Magnetization steps of spins 3/2 on an 8-site fragment of the body-centred cubic lattice

All 8 sites have spin s = 3/2. H = Σ J Sᵢ·Sⱼ over 11 bonds:
J = 1 on 1–3, 1–4, 2–5, 2–6, 3–5, 3–7, 4–5, 4–6, 4–7, 5–8, 6–8
Bound the lowest energy E(S) of each total spin. With M the total Sᶻ, which M are provably the ground state's in H − hM?

Bounds on E(S) are rounded outwards (lower ones down, upper ones up), and the largest ε is rounded up. Gaps, steps and percentages come from the printed numbers.

The polarized state has E(12) = 11×2.25 = 24.75. A magnon Σ uᵢS⁻ᵢ lowers this by ε if εuᵢ = Σⱼ J sⱼ(uᵢ − uⱼ). Here Σⱼ J sⱼ is 3 on {1,2,7,8}, 4.5 on {3,6} and 6 on {4,5}, which leads to ε(ε − 3)²(ε − 6)²(ε³ − 15ε² + (117/2)ε − 54) = 0. The largest ε is the top root of ε³ − 15ε² + (117/2)ε − 54, just under 9.3738. With each spin split into 2s spins 1/2, magnons are bosons whose hard cores and SᶻSᶻ repulsion (J > 0) only raise the energy, so E(12 − k) ≥ 24.75 − 9.3738k, and ε is the saturation field.

For S = 10, split H − 9M into solvable pieces, whose minima add up to a lower bound. S(A) sums the spins on the sites A, and a ⊗ b → c gives the sizes of two spins and of their sum. M′ is a piece's own M:
  S₄·S₅ − 2.25M′ is least at 3/2 ⊗ 3/2 → 2: −0.75 − 2.25×2 = −5.25
  S₃·S(1,7) − 4.5M′ is least at 3/2 ⊗ 3 → 7/2: 0 − 4.5×(7/2) = −15.75; likewise S₆·S(2,8)
  0.5 S₄·S(1,6) − 2.25M′ is least at 3/2 ⊗ 3 → 7/2: 0.5×0 − 2.25×(7/2) = −7.875; likewise S₄·S(6,7), S₅·S(2,3) and S₅·S(3,8)
  0.5 S₄·S(1,7) − 2.25M′ is least at 3/2 ⊗ 3 → 7/2: 0.5×0 − 2.25×(7/2) = −7.875; likewise S₅·S(2,8)
Bonds in several pieces get their full J: 2×0.5 = 1 on 1–4, 3–5 (and bonds equivalent by symmetry). The pieces' fields total 4.5 + 2×2.25 = 9 on 1, 2, 3, 6, 7, 8; 4×2.25 = 9 on 4, 5. The sum is −5.25 − 2×15.75 − 4×7.875 − 2×7.875 = −84, so at M = S, E(S) ≥ −84 + 9S.

A moment bound minimizes ⟨H⟩ requiring only ⟨O†O⟩ ≥ 0 for spin polynomials O of a given degree (at degree 3, scalars and vectors on connected sites), and that S² acts as S(S+1) in the moments used. From degree 2 it also uses two facts about a sector's lowest state: ⟨[H, Sᵢ·Sⱼ×Sₖ]⟩ = 0, and ⟨[O, [H, O]]⟩ ≥ 0 for O = Σ c Sᵢ·Sⱼ. At S = 10 the sizes are 10 (<0.1 s), 109 (0.1 s) and 447 (0.3 s) moments. Certified bounds on E(S), with the pieces retuned for each S:
S | multiplets | magnons ≥ | pieces ≥ | degree 1 ≥ | degree 2 ≥ | degree 3 ≥ | trial ≤
11 | 7 | 15.376 | 15.250 | 0.828 | 15.321 | 15.376 | 15.377
10 | 28 | 6.002 | 6.025 | −6.896 | 6.913 | 7.024 | 7.026
9 | 84 | −3.372 | −2.103 | −13.740 | −0.497 | −0.339 | −0.333
8 | 202 | −12.746 | −9.462 | −19.739 | −6.945 | −6.759 | −6.749
7 | 406 | −22.119 | −15.796 | −24.924 | −12.494 | −12.295 | −12.282
6 | 700 | −31.493 | −20.979 | −29.323 | −17.197 | −17.000 | −16.985
5 | 1044 | −40.867 | −24.550 | −32.963 | −21.090 | −20.907 | −20.892
4 | 1351 | −50.241 | −27.750 | −35.877 | −24.193 | −24.036 | −24.024
3 | 1505 | −59.615 | −28.750 | −38.109 | −26.530 | −26.409 | −26.400
2 | 1400 | −68.988 | −29.750 | −39.714 | −28.151 | −28.070 | −28.064
1 | 1000 | −78.362 | −30.250 | −40.746 | −29.146 | −29.100 | −29.097
0 | 364 | −87.736 | −30.750 | −41.251 | −29.604 | −29.587 | −29.585

Relative to the spectrum's width, about 24.75 + 29.585 = 54.335, the worst gaps to the trial energies are 107% for magnons (at S = 0), 7.4% for pieces (at S = 6), 27% for degree 1 (at S = 11), 0.39% for degree 2 (at S = 6) and 0.028% for degree 3 (at S = 5).

M = S is lowest wherever its trial energy − hS is below the lower bound − hS′ of every other spin S′. That proves these steps below saturation:
  M = 0 between h = 0 and −29.1 + 29.585 = 0.485
  M = 1 between h = −29.097 + 29.587 = 0.49 and −28.07 + 29.097 = 1.027
  M = 2 between h = −28.064 + 29.1 = 1.036 and −26.409 + 28.064 = 1.655
  M = 3 between h = −26.4 + 28.07 = 1.67 and −24.036 + 26.4 = 2.364
  M = 4 between h = −24.024 + 26.409 = 2.385 and −20.907 + 24.024 = 3.117
  M = 5 between h = −20.892 + 24.036 = 3.144 and −17 + 20.892 = 3.892
  M = 6 between h = −16.985 + 20.907 = 3.922 and −12.295 + 16.985 = 4.69
  M = 7 between h = −12.282 + 17 = 4.718 and −6.759 + 12.282 = 5.523
  M = 8 between h = −6.749 + 12.295 = 5.546 and −0.339 + 6.749 = 6.41
  M = 9 between h = −0.333 + 6.759 = 6.426 and 7.024 + 0.333 = 7.357
  M = 10 between h = 7.026 + 0.339 = 7.365 and 15.376 − 7.026 = 8.35
  M = 11 between h = 15.377 − 7.024 = 8.353 and 24.75 − 15.377 = 9.373
The widest of these, at 11/12 of the full M, spans 11% of the saturation field. The graph is bipartite, so Lieb–Mattis gives S = 0 at h = 0 without any numerics.